Extended Bose–Hubbard model on the chain with third neighbours at fixed chemical potential: moment bootstrap

Each site of the infinite chain with third neighbours (short bonds join i to i + 1, and long bonds i to i + 3) holds any number of bosons, n = b†b. A site has 2 short bonds and 2 long bonds.
H = −Σ_short (b_i†b_j + h.c.) − ½ Σ_long (b_i†b_j + h.c.) + Σ_short n_i n_j + ½ Σ_long n_i n_j + 2 Σ n_i(n_i − 1) − (13/2) Σ n_i.
Bound e, the lowest energy per site over all particle numbers.

Bounds and proved ranges are rounded outwards (lower ends down, upper ends up). Gaps come from the rounded bounds.

For a first lower bound, dropping (b_i − b_j)†(b_i − b_j) ≥ 0 and n_i n_j ≥ 0 from every bond leaves 2n(n − 1) − (19/2)n on each site. For n = 0, 1, 2, … this convex function starts 0, −19/2, −15, −33/2, −14, −15/2, so e ≥ −33/2.

Trial states give the upper bounds −7.514 from a mean-field product with ⟨n⟩ = 1.52 and |⟨b⟩| = 1.15; −7.681 from a product of clusters of 4 sites; −7.739, −7.805, −7.822 and −7.825 from matrix-product states of bond dimension 2, 4, 8 and 12.

The bootstrap works with the moments of a large periodic lattice's ground state, which stays a ground state when averaged over the space group, complex conjugation and the global phase. Let 1 be a neighbour of site 0 across a short bond and 2 be a neighbour across a long bond, and average over the choices. Then
e = −(13/2)⟨n⟩ + 2⟨b†²b²⟩ − 2⟨b₀†b₁⟩ − ⟨b₀†b₂⟩ + ⟨n₀n₁⟩ + ½⟨n₀n₂⟩.
Minimizing this under constraints that the ground state obeys gives a lower bound. For any operators O, the matrix ⟨O†O′⟩ is positive (positivity), and ⟨[H, O]⟩ = 0 (stationarity). As no O can lower the energy, the matrix G(O, O′) = ½⟨O†[H, O′] + O′†[H, O]⟩ is positive too (stability). For example,
G(b, b) = (13/2)⟨n⟩ − 4⟨b†²b²⟩ + 2⟨b₀†b₁⟩ + ⟨b₀†b₂⟩ − 2⟨n₀n₁⟩ − ⟨n₀n₂⟩
G(b†, b†) = −13/2 + (9/2)⟨n⟩ + 4⟨b†²b²⟩ − 2⟨b₀†b₁⟩ − ⟨b₀†b₂⟩ + 2⟨n₀n₁⟩ + ⟨n₀n₂⟩
G(n, n) = 2⟨b₀†b₁⟩ + ⟨b₀†b₂⟩
G(b², b²) = 9⟨b†²b²⟩ − 8⟨b†³b³⟩ + 4⟨b₀†²b₀b₁⟩ + 2⟨b₀†²b₀b₂⟩ − 4⟨b₀†²b₁†b₀²b₁⟩ − 2⟨b₀†²b₂†b₀²b₂⟩
G(b†b², b†b²) = (5/2)⟨b†²b²⟩ − (11/2)⟨b†³b³⟩ − 4⟨b†⁴b⁴⟩ + 4⟨b₀†²b₀b₁⟩ + 2⟨b₀†²b₀b₂⟩ − 2⟨b₀†²b₁†b₀²b₁⟩ − ⟨b₀†²b₂†b₀²b₂⟩ + 2⟨b₀†³b₀²b₁⟩ + ⟨b₀†³b₀²b₂⟩ − 2⟨b₀†³b₁†b₀³b₁⟩ − ⟨b₀†³b₂†b₀³b₂⟩
G(b†², b†²) = −18 + 24⟨n⟩ + 39⟨b†²b²⟩ + 8⟨b†³b³⟩ − 8⟨b₀†b₁⟩ − 4⟨b₀†b₂⟩ + 16⟨n₀n₁⟩ + 8⟨n₀n₂⟩ − 4⟨b₀†²b₀b₁⟩ − 2⟨b₀†²b₀b₂⟩ + 4⟨b₀†²b₁†b₀²b₁⟩ + 2⟨b₀†²b₂†b₀²b₂⟩
G(b, b†b²) = (5/2)⟨b†²b²⟩ − 4⟨b†³b³⟩ + 2⟨b₀†²b₀b₁⟩ + ⟨b₀†²b₀b₂⟩ − 2⟨b₀†²b₁†b₀²b₁⟩ − ⟨b₀†²b₂†b₀²b₂⟩

The first rung is positivity for the operators 1, b₀², b₀³, and b, b† and n on site 0 and its 4 neighbours. Later rungs add stationarity and stability, which grow with the moments in use, and these groups of operators with their adjoints (not counting any that the first rung has):
hops (8 operators): b_i†b_j, n_j on bonds at site 0
far (48 operators): b within five steps
two-step (24 operators): b_i†b_k for two-step paths that contain site 0
cubics (42 operators): b_i, n_i b_i, n_i b_j, b_i†b_j² on the hops' bonds
pairs (17 operators): b_i², b_i b_j there
quartics (25 operators): b_i†²b_i², b_i†²b_i b_j, n_i n_j there
integers: ⟨O†(n₀ − m)(n₀ − m − 1)O′⟩ is positive, for m = 0…3 and O of degree 2 or less
Each dual certificate is checked in interval arithmetic. Its residual is controlled by a priori bounds ⟨b†ᵏbᵏ⟩ ≤ 3.4, 8.1, 17, 28, … for k = 1, 2, …, which follow from G(bᵏ, bᵏ) ≥ 0.

Each row keeps the earlier constraints. Where there was a choice, the first column shows the gap that each candidate would leave, and the best was taken. Gaps to −7.825 are relative to the size of the best trial state's hopping energy, which is 4.15.
gap if added | added | moments | largest matrix | e ≥ | gap | seconds (other candidates excluded)
– | first rung | 13 | 6 | −9.447 | 39% | 0.02
– | stationarity and stability | 37 | 6 | −9.447 | 39% | 0.02
hops 9.1%, far 39%, two-step 17%, cubics 24%, pairs 39%, quartics 37%, integers 36% | hops | 174 | 14 | −8.202 | 9.1% | 0.07
far 8.9%, two-step 5.7%, cubics 6.3%, pairs 7.0%, quartics 6.0%, integers 9.1% | two-step | 212 | 38 | −8.063 | 5.7% | 0.1
far 5.4%, cubics 4.7%, pairs 3.9%, quartics 3.6%, integers 5.7% | quartics | 495 | 63 | −7.976 | 3.6% | 0.4
far 3.5%, cubics 2.9%, pairs 3.4%, integers 3.6% | cubics | 1174 | 63 | −7.947 | 2.9% | 3
far 1.8%, pairs 2.9%, integers 2.9% | far | 2577 | 63 | −7.901 | 1.8% | 16
pairs 1.8%, integers 1.8% | integers | 2601 | 63 | −7.900 | 1.8% | 21
– | pairs | 2601 | 63 | −7.900 | 1.8% | 22
The last rung has 183 stationarity equations. Its gap is 3.8% without stability, 3.2% without hops, 3.2% without cubics, 2.9% without far, 2.7% without quartics, 2.7% without two-step, 2.0% without stationarity and still 1.8% without integers or without pairs.

Some optimal moments of the first and last rungs follow. They are uncertified, and quantities at an optimum use their unrounded values. Extremizing a moment on the last rung, with the energy held below the best trial state's, proves a range for it. A dash marks a first-rung moment that isn't in e, or a range that wasn't calculated.
moment | first rung | last rung | proved range
⟨n⟩ | 1.64 | 1.54 | 1.47 to 1.62
⟨b†²b²⟩ | 1.06 | 1.50 | 1.30 to 1.71
⟨b₀†b₁⟩ | 1.64 | 1.41 | 1.30 to 1.49
⟨b₀†b₂⟩ | 1.643 | 1.338 | –
⟨n₀n₁⟩ | 2.699 | 2.175 | –
⟨b†³b³⟩ | – | 0.834 | –
At the last optimum, G(b, b†b²)² ≤ G(b, b) G(b†b², b†b²) reads 0.345² ≤ 1.60 × 2.87. The density is strictly between 1 and 2, which excludes a Mott insulator of integer filling. In all, −7.900 ≤ e ≤ −7.825. Fitted to the last rung's moments, the operator A ≈ b₀ + 0.37n₀b₀ − 0.71 Σ_short b_j − 0.37 Σ_long b_j + 0.11n₀ Σ_short b_j + 0.013n₀ Σ_long b_j + 0.11 Σ_short n_j b_j + 0.037 Σ_long n_j b_j has ⟨A†A⟩ = 0.017 before rounding, against 1.5 for its first term alone, so its square is a nearly tight constraint.

With stationarity, stability, hops, two-step and quartics added, at other chemical potentials:
coefficient of Σ n | e ≥ | trial state's e | ⟨n⟩
−9/2 | −5.18 | −5.03 | 1.07 to 1.36
−11/2 | −6.50 | −6.35 | 1.22 to 1.51
−15/2 | −9.60 | −9.43 | 1.52 to 1.80
−17/2 | −11.37 | −11.19 | 1.66 to 1.95